Casimir inequalities for a spin-(1, 1, ½) Heisenberg strip with three sites, one triangle and two squares per cell

Each cell n ∈ ℤ has spins aₙ, bₙ and cₙ of lengths 1, 1 and ½ (ħ = 1), and

H = Σₙ [aₙ·bₙ + aₙ·cₙ + aₙ·bₙ₊₁ + bₙ·cₙ + bₙ·aₙ₊₁ + cₙ·aₙ₊₂].

Bound the ground-state energy per cell, e, in exact rationals by adding angular momenta.

Bounds are rounded outwards (lower ones down, upper ones up), but a fraction's decimal after ≈ is rounded to the nearest. The gap and percentages come from the printed bounds, and the one after “at most” is rounded up.

Averaged over n, let x = ⟨aₙ·bₙ⟩, y = ⟨aₙ·cₙ⟩, z = ⟨aₙ·bₙ₊₁⟩, u = ⟨bₙ·cₙ⟩, v = ⟨bₙ·aₙ₊₁⟩ and w = ⟨cₙ·aₙ₊₂⟩, so that e = x + y + z + u + v + w. A block here is two groups of spins, with one coupling inside each and one between them. The pairs in a group of total length A add up to [A(A + 1) − Σs(s + 1)]/2, and groups of lengths A ≥ B have a scalar product in [−B(A + 1), AB]. A block's lowest level is a linear inequality on the means, and a linear program combines these.

Single bonds give x ≥ −2, y ≥ −1, z ≥ −2, u ≥ −1, v ≥ −2 and w ≥ −1, so e ≥ −2 − 1 − 2 − 1 − 2 − 1 = −9.

Blocks of three spins:
- (a₁ + b₁ + c₁)² ≥ 3/4 (spin ½ or more) puts its three pairs' sum at or above (3/4 − 2×2 − 3/4)/2, so x + y + u ≥ −2 (the last optimum had −4).
- b₂·(a₁ + a₃) ≥ −1×(2 + 1), so z + v ≥ −3 (was −4).
Then e = (x + y + u) + (z + v) + w ≥ −2 − 3 − 1 = −6. An optimal point is x = −1, y = −1/2, z = −3/2, u = −1/2, v = −3/2, w = −1.

Blocks of four spins:
- a₃·(c₁ + b₂ + b₄) ≥ −1×(5/2 + 1), so z + v + w ≥ −7/2 (was −4).
Then e = (x + y + u) + (z + v + w) ≥ −2 − 7/2 = −11/2 = −5.5. An optimal point is x = −1, y = −1/2, z = −3/2, u = −1/2, v = −1, w = −1. Such blocks of five or six gain nothing in x, y, z, u, v and w alone.

Bring in the uncoupled p = ⟨cₙ·bₙ₊₁⟩, q = ⟨bₙ·bₙ₊₁⟩, r = ⟨bₙ·cₙ₊₁⟩ and t = ⟨bₙ·bₙ₊₂⟩, which must cancel in the end:
- With b₁ + b₂ + c₂ + b₃ of length ½, 3/2, 5/2 or 7/2, 7 a₂·(b₁ + b₂ + c₂ + b₃) + 2 (b₁·b₂ + b₁·c₂ + b₁·b₃ + b₂·c₂ + b₂·b₃ + c₂·b₃) is at least −7 − 6 = −13, −35/2 − 3 = −41/2, −49/2 + 2 = −45/2 or −63/2 + 9 = −45/2, so 7x + 7y + 7z + 2u + 7v + 2p + 4q + 2r + 2t ≥ −45/2.
- c₁·(b₁ + a₃) ≥ −½×(2 + 1), so u + w ≥ −3/2.
- With b₁ + c₁ of length ½ or 3/2, −3 b₂·(b₁ + c₁) + 2 b₁·c₁ is at least −3/2 − 2 = −7/2 or −9/2 + 1 = −7/2, so 2u − 3p − 3q ≥ −7/2.
- With b₂ + c₂ of length ½ or 3/2, −3 b₁·(b₂ + c₂) + 2 b₂·c₂ is at least −3/2 − 2 = −7/2 or −9/2 + 1 = −7/2, so 2u − 3q − 3r ≥ −7/2.
- b₁·b₃ ≤ 1×1, so t ≤ 1.
Then e = (1/7)(7x + 7y + 7z + 2u + 7v + 2p + 4q + 2r + 2t) + (1/3)(u + w) + (2/21)(2u − 3p − 3q) + (2/21)(2u − 3q − 3r) + (2/3)w − (2/7)t ≥ −45/14 − 1/2 − 1/3 − 1/3 − 2/3 − 2/7 = −16/3 ≈ −5.3333. An optimal point is x = −1, y = −1/3, z = −17/12, u = −1/2, v = −13/12, w = −1, p = 1/6, q = 2/3, r = 1/6, t = 1.

All two-group blocks of up to six among nine consecutive spins (ordered a₁, b₁, c₁, a₂, …), with 24 unknowns, give e ≥ −4.6585 from 22 inequalities, a separate certificate that is not printed. The uncoupled p, q, r and t were picked with hindsight, by trying subsets of the means in this program's certificate.

From above, take products of blocks in which two groups at full length are coupled to their least total spin. The projection theorem gives the moments, and a bond between blocks has their product. Periods of 1, 2 and 3 cells were searched.
- Single spins, repeated every cell: point a₁ up and b₁, c₁ down. Then x = −1, y = −1/2, z = −1, u = 1/2, v = −1 and w = −1/2, so e ≤ −7/2 = −3.5.
- Pairs: nothing lower was found.
- Up to four spins, repeated every three cells: couple a₁ + a₃ (spin 2) with c₁ to total spin 3/2, pointing up, so that, for example, ⟨a₁·c₁⟩ = −3/4, ⟨aᶻ₁⟩ = 9/10 and ⟨cᶻ₁⟩ = −3/10; couple b₁ + b₂ + b₃ (spin 3) with a₂ to total spin 2, pointing down, so that, for example, ⟨b₁·a₂⟩ = −4/3, ⟨bᶻ₁⟩ = −8/9 and ⟨aᶻ₂⟩ = 2/3; point c₂, c₃ down. Then x = (−2×4/5 − 4/3)/3 = −44/45, y = (−3/4 − 1/3 − 9/20)/3 = −23/45, z = (−2×4/5 − 4/3)/3 = −44/45, u = (4/15 + 2×4/9)/3 = 52/135, v = (−4/3 − 2×4/5)/3 = −44/45 and w = (−3/4 − 9/20 − 1/3)/3 = −23/45, so e ≤ −482/135 ≈ −3.5704.

Numerically, weighted clusters of 9 spins certify e ≥ −4.672 (0.2 s for the best cluster tried), and a matrix-product state of bond dimension 32 certifies e ≤ −4.371 (0.9 s). The gap between the rational bounds −4.6585 (from all two-group blocks) and −482/135 is 1.09, about 25% of |e| ≈ 4.371. By the numerical bounds, the rational lower bound's own error is at most 27% of that gap.

The matrix-product state has x = −1.1607, y = −0.5895, z = −1.1978, u = 0.4145, v = −1.1822, w = −0.6558, p = 0.4773, q = 0.9211, r = 0.4132 and t = 0.8455 (uncertified). Its excess over −16/3, which includes its own error, is the sum of each inequality's slack times its multiplier:

inequality | slack | multiplier | product
7x + 7y + 7z + 2u + 7v + 2p + 4q + 2r + 2t ≥ −45/2 | 1.5740 | 1/7 | 0.2249
u + w ≥ −3/2 | 1.2587 | 1/3 | 0.4196
2u − 3p − 3q ≥ −7/2 | 0.1338 | 2/21 | 0.0127
2u − 3q − 3r ≥ −7/2 | 0.3261 | 2/21 | 0.0311
w ≥ −1 | 0.3442 | 2/3 | 0.2295
t ≤ 1 | 0.1545 | 2/7 | 0.0441

These products, from the rounded means, add up to 0.9619.

With coupling J on the w bonds, e = x + y + z + u + v + Jw. Leaving out the uncoupled pairs, the inequalities above give:

J | optimal x, y, z, u, v, w | e ≥
0 to 1 | −1, −1/2, −2, −1/2, −1, −1/2 | −5 − (1/2)J
1 to 4 | −1, −1/2, −3/2, −1/2, −1, −1 | −9/2 − J